Building the Kantorovich potential of seven electrons on 8 sites of a face-centred cubic lattice

A finite lattice model has seven electrons, at most two per site. With coordinates in units of 1/√2, the sites are A (1,1,0), B (0,2,0), C (2,2,0), D (1,0,1), E (0,1,1), F (1,2,1), G (1,1,2), H (1,2,3). The Coulomb pair energy 120/r is rounded to w = 120, 85, 69, 60, 54 at squared distances r² = 1, 2, 3, 4, 5. A pair on one site has w = 240. The mean occupations are ρ = A 0.45, B 1.85, C 0.45, D 1.35, E 0.75, F 0.7, G 0.9, H 0.55. A plan is a mixture of configurations (lists of occupied sites) with these means, and V is the least mean repulsion of any plan. No quantum state with these occupations has less.

The pair energies are
    A   B   C   D   E   F   G   H
A 240 120 120 120 120 120  85  54
B     240  85  69 120 120  69  54
C         240  69  69 120  69  54
D             240 120  85 120  60
E                 240 120 120  69
F                     240 120  85
G                         240 120
H                             240

Given any potential u on the sites, call a configuration's repulsion minus its sum of u its net energy. If c is the lowest of the 1016 net energies, averaging gives V ≥ c + Σ u_i ρ_i. Start from the Fermi–Amaldi potential, 6/7 of Σ_j w_ij ρ_j, rounded: u = A 708, B 767, C 549, D 709, E 753, F 735, G 699, H 498. The lowest is BBCDEGH, with c = 1904 − 767 − 767 − 549 − 709 − 753 − 699 − 498 = −2838, so V ≥ −2838 + 4924 = 2086.

If every lowest configuration has at most k electrons in a set S, but ρ(S) > k, raising u on S by δ gains δ(ρ(S) − k), until a fuller configuration ties. Each step scans many sets for an S with a large gain. It lists the configurations that are lowest, then one that ties with them soonest and its present net energy.
1. S = ABDEFG has ρ = 6 but gets 5 from BBCDEGH. ABBDFGH has 6 there, at 2073 − 708 − 767 − 767 − 709 − 735 − 699 − 498 = −2810, so δ = 28. Now u = (736, 795, 549, 737, 781, 763, 727, 498), c = −2978, V ≥ 2114.
2. S = ACD has ρ = 2.25 but gets 2 from ABBDFGH, BBCDEGH. ABBCDEG has 3 there, at 2178 − 736 − 795 − 795 − 549 − 737 − 781 − 727 = −2942, so δ = 36. Now u = (772, 795, 585, 773, 781, 763, 727, 498), c = −3050, V ≥ 2123.
3. S = EF has ρ = 1.45 but gets 1 from ABBCDEG, ABBDFGH, BBCDDFG, BBCDEGH. BBCDEFG has 2 there, at 2178 − 795 − 795 − 585 − 773 − 781 − 763 − 727 = −3041, so δ = 9. Now u = (772, 795, 585, 773, 790, 772, 727, 498), c = −3059, V ≥ 2127.05.
4. S = BDEFGH has ρ = 6.1 but gets at most 6 from ABBCDEG, ABBDFGH, BBCDDFG, BBCDEFG, BBCDEGH. BBDDEFH has 7 there, at 2148 − 795 − 795 − 773 − 773 − 790 − 772 − 498 = −3048, so δ = 11. Now u = (772, 806, 585, 784, 801, 783, 738, 509), c = −3125, V ≥ 2128.15.
5. S = ADEG has ρ = 3.45 but gets 3 from ABBDFGH, BBCDDFG, BBCDEFG, BBCDEGH, BBDDEFH. ABBDDFG has 4 there, at 2349 − 772 − 806 − 806 − 784 − 784 − 783 − 738 = −3124, so δ = 1. Now u = (773, 806, 585, 785, 802, 783, 739, 509), c = −3128, V ≥ 2128.6.
6. S = ACDEFGH has ρ = 5.15 but gets 5 from ABBDDFG, ABBDEFG, ABBDEGH, ABBDFGH, BBCDDEG, BBCDDFG, BBCDEFG, BBCDEGH, BBDDEFH. ABDEFGH has 6 there, at 2070 − 773 − 806 − 785 − 802 − 783 − 739 − 509 = −3127, so δ = 1. Now u = (774, 806, 586, 786, 803, 784, 740, 510), c = −3133, V ≥ 2128.75.

The lowest configurations can now be mixed into ρ, and such a plan attains the bound:
probability | configuration | repulsion | sum of u
0.3 | BBCDEGH | 1904 | 5037
0.25 | ABBDDFG | 2349 | 5482
0.15 | ABDEFGH | 2070 | 5203
0.15 | BBCDEFG | 2178 | 5311
0.1 | BBDDEFH | 2148 | 5281
0.05 | ABBDEFG | 2366 | 5499
Hence V = 0.3·1904 + 0.25·2349 + 0.15·2070 + 0.15·2178 + 0.1·2148 + 0.05·2366 = 2128.75, which is 743.74 below the mean field, ½Σ_ij w_ij ρ_i ρ_j ≈ 2872.49. Relative to that 743.74, the gap was 5.7% initially, 2.0% after step 1, 0.23% after step 3 and 0.020% after step 5.